Lower bounds from spin-reflection positivity for an acyclic C₁₂H₁₄ non-Kekulé diradical in the Pariser–Parr–Pople model

The molecule is C₁₂H₁₄, with the SMILES [CH2]C([CH2])=CC=CC=CC=CC=C. Its 12 carbons, numbered in that order, have one π orbital each, and the 11 bonds are 1–2–3, 4–5–…–12 and 2–4. The Hamiltonian is H = −t Σ hᵢⱼ + U Σ nᵢ↑nᵢ↓ + Σ Vᵢⱼ(nᵢ − 1)(nⱼ − 1), where hᵢⱼ = Σσ (c†ᵢσ cⱼσ + h.c.) hops along a bond. Here t = 2.4 eV and U = 11.26 eV. The geometry is idealized as flat, with bonds of 1.4 Å and 120° angles; 1–2–4–5, 2–4–5–6, 4–5–6–7, 5–6–7–8, 6–7–8–9, 7–8–9–10, 8–9–10–11 and 9–10–11–12 are trans. The last sum has each pair of atoms once. At r Å apart, Vᵢⱼ is Ohno's form U/√(1 + (Ur/14.4)²) rounded to 0.01 eV, which at the shortest distances gives 7.59 eV at 1.40 Å, 5.25 eV at 2.425 Å and 4.68 eV at 2.80 Å.

E(M) is the lowest energy of this finite lattice model with 12 π electrons and Sᶻ = M, that is, with total spin at least M. We certify these energies and the spin gap.

Bounds are rounded outwards (lower ones down, upper ones up), unless marked ≈. Differences and percentages come from the printed numbers.

Atoms 1, 3, 4, 6, 8, 10 and 12 form one sublattice, against five in the other, and we start from half the difference, M = 1. Exchange particles and holes for the down spins, with a sign on one sublattice. A state becomes a 792×792 matrix W, indexed by the occupations a of seven up electrons and b of seven down holes. H acts as L(W) = TW + WT + D∘W, where T is the spinless hopping, ∘ multiplies entries, and D(a, b) = ½Σᵢⱼ Vᵢⱼ(aᵢ − bᵢ)(aⱼ − bⱼ) with Vᵢᵢ = 11.26 eV. Moving one electron from atom 1 to 2 costs D = 11.26 − 7.59 = 3.67 eV. The matrix V has no eigenvalue below 2.10 eV, so the cross term −a·Vb is minus a Gram matrix.

Replacing a Hermitian W by |W| can't raise that term and changes no other, so some lowest state has W₀ ⪰ 0 (Lieb). If W ≻ 0 and L(W) ⪰ eW, then E(1) tr(W₀W) = tr(W₀L(W)) ≥ e tr(W₀W). This matrix form of Barta's bound needs only 792×792 factorizations for 627,264 amplitudes. The Hückel levels are ±4.751, ±4.366, ±3.628, ±2.595, ±1.352 and 0 (twice) eV. W = 1 has L(W) = 2T, so the lowest seven give e ≈ 2×(−16.692) = −33.384 eV. The best determinant found gives −22.10575 eV and a converged Lanczos vector −23.45980 eV. Errors below are measured from the latter, as shares of the correlation energy between the two, 1.35405 eV.

The matrix exp(−βT) is a projected spin-density-wave state, and multiplying its entries by exp(−gD), a Jastrow factor, keeps it positive (β and g are in 1/eV). With tr W² = 1 and δ = 10⁻⁷ added to the diagonal, the largest e and the Rayleigh quotient bracket E(1) (a dash is below −100):

β | g = 0 | g = 0.02 | g = 0.05 | g = 0.07 | g = 0.1
0.3 | [−29.8, −20.8] | [−25.7, −20.6] | [−25.5, −19.9] | [−25.8, −19.4] | [−26.3, −18.4]
0.5 | [–, −22.0] | [−68, −22.3] | [−27.7, −22.3] | [−24.6, −22.2] | [−24.9, −21.8]
0.7 | [–, −21.9] | [–, −22.4] | [−41, −22.83] | [−26.6, −22.92] | [−24.6, −22.79]
1.5 | [–, −21.2] | [–, −21.9] | [−73, −22.74] | [−55, −23.04] | [−42, −23.22]
3 | [–, −20.9] | [–, −21.7] | [−93, −22.55] | [−70, −22.90] | [−52, −23.14]
10 | [–, −20.9] | [–, −21.7] | [–, −22.52] | [–, −22.87] | [–, −23.11]

The best lower bound here, at β = 0.5 and g = 0.07, errs by 84%, and the best upper bound, at β = 1.5 and g = 0.1, by 18%. The latter state's own lower bound is worse than that of W = 1. Lanczos vectors grown from W = 1 needn't be positive, so δ is tuned for their lower bounds.

steps | least eigenvalue of W | δ | E(1) ≥ | error | E(1) ≤ | error
4 | −0.04 | 0.1 | −28.28 | 356% | −18.629 | 357%
8 | −0.01 | 0.1 | −25.09 | 120% | −22.726 | 54%
12 | −0.01 | 0.1 | −27.90 | 328% | −23.342 | 8.7%
16 | −0.008 | 0.1 | −29.24 | 427% | −23.4499 | 0.73%
24 | −10⁻⁴ | 0.001 | −25.79 | 172% | −23.45954 | 0.019%
32 | −3×10⁻⁵ | 3×10⁻⁴ | −24.16 | 52% | −23.45979 | 0.00074%

After 118 Lanczos steps, W's eigenvalues begin 0.899, 0.232, 0.178, 0.146 and 0.138, and 50 of the 792 are below 10⁻⁷. With δ = 10⁻⁹ it proves −23.45982 ≤ E(1) ≤ −23.45980 eV, in 6.3 s. Other sectors go the same way.

M | size of W | free electrons | E(M) ≥ | E(M) ≤ | E(M) − E(M − 1)
0 | 924 | −33.384 | −23.4599 | −23.4598 | –
1 | 792 | −33.384 | −23.4599 | −23.4598 | [−0.0001, 0.0001]
2 | 495 | −30.680 | −21.4390 | −21.4389 | [2.0208, 2.0210]
3 | 220 | −25.490 | −17.5323 | −17.5322 | [3.9066, 3.9068]
4 | 66 | −18.234 | −12.2990 | −12.2989 | [5.2332, 5.2334]
5 | 12 | −9.502 | −6.3754 | −6.3753 | [5.9235, 5.9237]
6 | 1 | 0.000 | 0.0000 | 0.0000 | [6.3753, 6.3754]

So E(1) belongs to a triplet, no state lies more than 0.0001 eV below it, and the lowest state of higher spin is 2.0208 to 2.0210 eV above it, against 2.704 eV for free electrons.